Exactly solvable pieces for the spin-3/2 Heisenberg model on a bond-depleted body-centred cubic lattice, J = (1, 1, 1)

Spins 3/2 sit on an infinite body-centred cubic lattice with 1/2 of its bonds removed. Its 3D cell has four sites (A1, A2, B1, B2), and A2(1,0,0) is A2 shifted by (1,0,0) cells. Each cell's eight bonds form three symmetry classes:
class 1, J₁ = 1: A1–A2(1,0,0), A1–A2(1,−1,0) (making chains)
class 2, J₂ = 1: A1–A2, A1–A2(0,−1,0) (making chains)
class 3, J₃ = 1: A1–B1(0,−1,−1), A1–B2, A2–B1, A2–B2(1,0,−1) (making chains)
H = Σ J Sᵢ·Sⱼ counts each bond once, with ħ = 1. Bound the ground-state energy per site, e.

Decimal bounds are rounded outwards (lower ones down, upper ones up). Gaps and percentages come from the printed numbers.

Let cₖ be the mean of ⟨S·S⟩ over class k. The classes have 1/2, 1/2 and 1 bonds per site, so e = (1/2)c₁ + (1/2)c₂ + c₃. An operator inequality on a small piece, averaged over its symmetry copies, constrains c₁, c₂ and c₃ in any state. Minimizing e under such constraints gives a lower bound. A piece's sites are numbered as listed, and a sum of spins shares its letter with its quantum number.

Single bonds allow −15/4 ≤ c₁, c₂, c₃ ≤ 9/4, so e ≥ −15/2, with the optimum c = (−15/4, −15/4, −15/4).

Stars.
(a) On the four-arm star {A1, A2, B2, A2(0,−1,0), B1(0,−1,−1)}, K = S₂+S₃+S₄+S₅ and T = S₁+K give S₁·K = (1/2)T(T+1) − (1/2)K(K+1) − 15/8, with minimum −21/2 at (K, T) = (6, 9/2) (next −9 at (5, 7/2), then −15/2 at (4, 5/2)). Its bonds 1–2, 1–4 (class 2) and 1–3, 1–5 (class 3) give 2c₂ + 2c₃ ≥ −21/2, which the last optimum's −15 violates.
(b) The four-arm star {A1, B2, A2(1,0,0), A2(1,−1,0), B1(0,−1,−1)} has the levels of (a). Its bonds 1–3, 1–4 (class 1) and 1–2, 1–5 (class 3) give 2c₁ + 2c₃ ≥ −21/2, which the last optimum's −15 violates.
By (a) and (b), e = (1/4)(2c₂ + 2c₃) + (1/4)(2c₁ + 2c₃) ≥ −21/8 − 21/8 = −21/4, now at c = (−9/4, −9/4, −3).

Complete multipartite pieces.
(c) On the square {A1, A1(1,0,0), A2(1,0,0), A2(1,−1,0)} (opposite corners first), K = S₁+S₂, L = S₃+S₄ and T = K+L give K·L = (1/2)T(T+1) − (1/2)L(L+1) − (1/2)K(K+1), with minimum −12 at (K, L, T) = (3, 3, 0) (next −11 at (3, 3, 1)). Its bonds 1–3, 1–4 (class 1) and 2–3, 2–4 (class 2) give 2c₁ + 2c₂ ≥ −12, which the last optimum's −9 satisfies.
They gain nothing, as c = (−9/4, −9/4, −3) still satisfies the one inequality kept for these pieces.

Trial states give upper bounds.
Put A2 and B2 down and A1 and B1 up, reversing with each step along the third axis. Then 2 of 2, 2 of 2 and 4 of 4 bonds are antiparallel, so c = (−9/4, −9/4, −9/4) and e ≤ −9/2 = −4.5.
On each antiparallel bond, with i up and j down, now apply exp(−2iθ SˣᵢSʸⱼ), and write s = sin θ, u = cos θ. These gates commute, and a partner of spin S shortens a site's mean spin by u^(2S). Summing 2S over a site's partners gives m = 18 (A1, A2) and 6 (B1, B2). With g = uᵐ⁻¹, a gated bond's ⟨S·S⟩ is multiplied by gᵢgⱼ + s(gᵢ + gⱼ):
  c₁ = −(9/4)u³⁴ − (9/2)su¹⁷
  c₂ = −(9/4)u³⁴ − (9/2)su¹⁷
  c₃ = −(9/4)u²² − (9/4)su⁵ − (9/4)su¹⁷
At s = 0.07, c ≈ (−2.37186, −2.37186, −2.43829) and e ≤ −4.8101.

Each row keeps the pieces above it, except in the last column. Gaps run from the exact fractions above to the −4.8101 of the gated state, relative to its magnitude.
pieces added | inequalities kept for these pieces (the strongest for each left side) | e ≥ | gap | e ≥ from these and single bonds
single bonds | 6 | −7.5000 | 56% | −7.5000
stars | 16 | −5.2500 | 9.1% | −5.2500
complete multipartite pieces | 1 | −5.2500 | 9.1% | −6.7500
The last column also rests on:
  for complete multipartite pieces, e = c₃ + (1/4)(2c₁ + 2c₂) ≥ −15/4 − 3 = −27/4
Of the inequalities kept in all rows together, 14 aren't printed above, as no bound in the table needs them.

So −5.2500 ≤ e ≤ −4.8101. The gated state leaves slack 0.8797 in (a) and 0.8797 in (b). Multiplied by 1/4 and 1/4, that is 50% and 50% of the gap of 0.4399. With e ≤ −4.8101, the inequalities above force −3.440 ≤ c₁ ≤ −0.620; −3.440 ≤ c₂ ≤ −0.620; c₃ ≤ −1.810.

Varying J₃ alone also uses:
  c₂ + 2c₃ ≥ −33/4, from equal weights on the three-arm star {A1, A2, B2, B1(0,−1,−1)}
  c₁ + 2c₃ ≥ −33/4, from equal weights on the three-arm star {A1, B2, A2(1,0,0), B1(0,−1,−1)}
  2c₁ + 2c₂ ≥ −21/2, from equal weights on the four-arm star {A1, A2, A2(1,0,0), A2(0,−1,0), A2(1,−1,0)}
  2c₁ + 2c₂ + 2c₃ ≥ −15, from equal weights on the six-arm star {A1, A2, B2, A2(1,0,0), A2(0,−1,0), A2(1,−1,0), B1(0,−1,−1)}
The bound is then a broken line:
J₃ | optimal c | e ≥
0 to 1/2 | (−3, −9/4, −9/4) | −21/8 − (9/4)J₃
1/2 to 2 | (−9/4, −9/4, −3) | −9/4 − 3J₃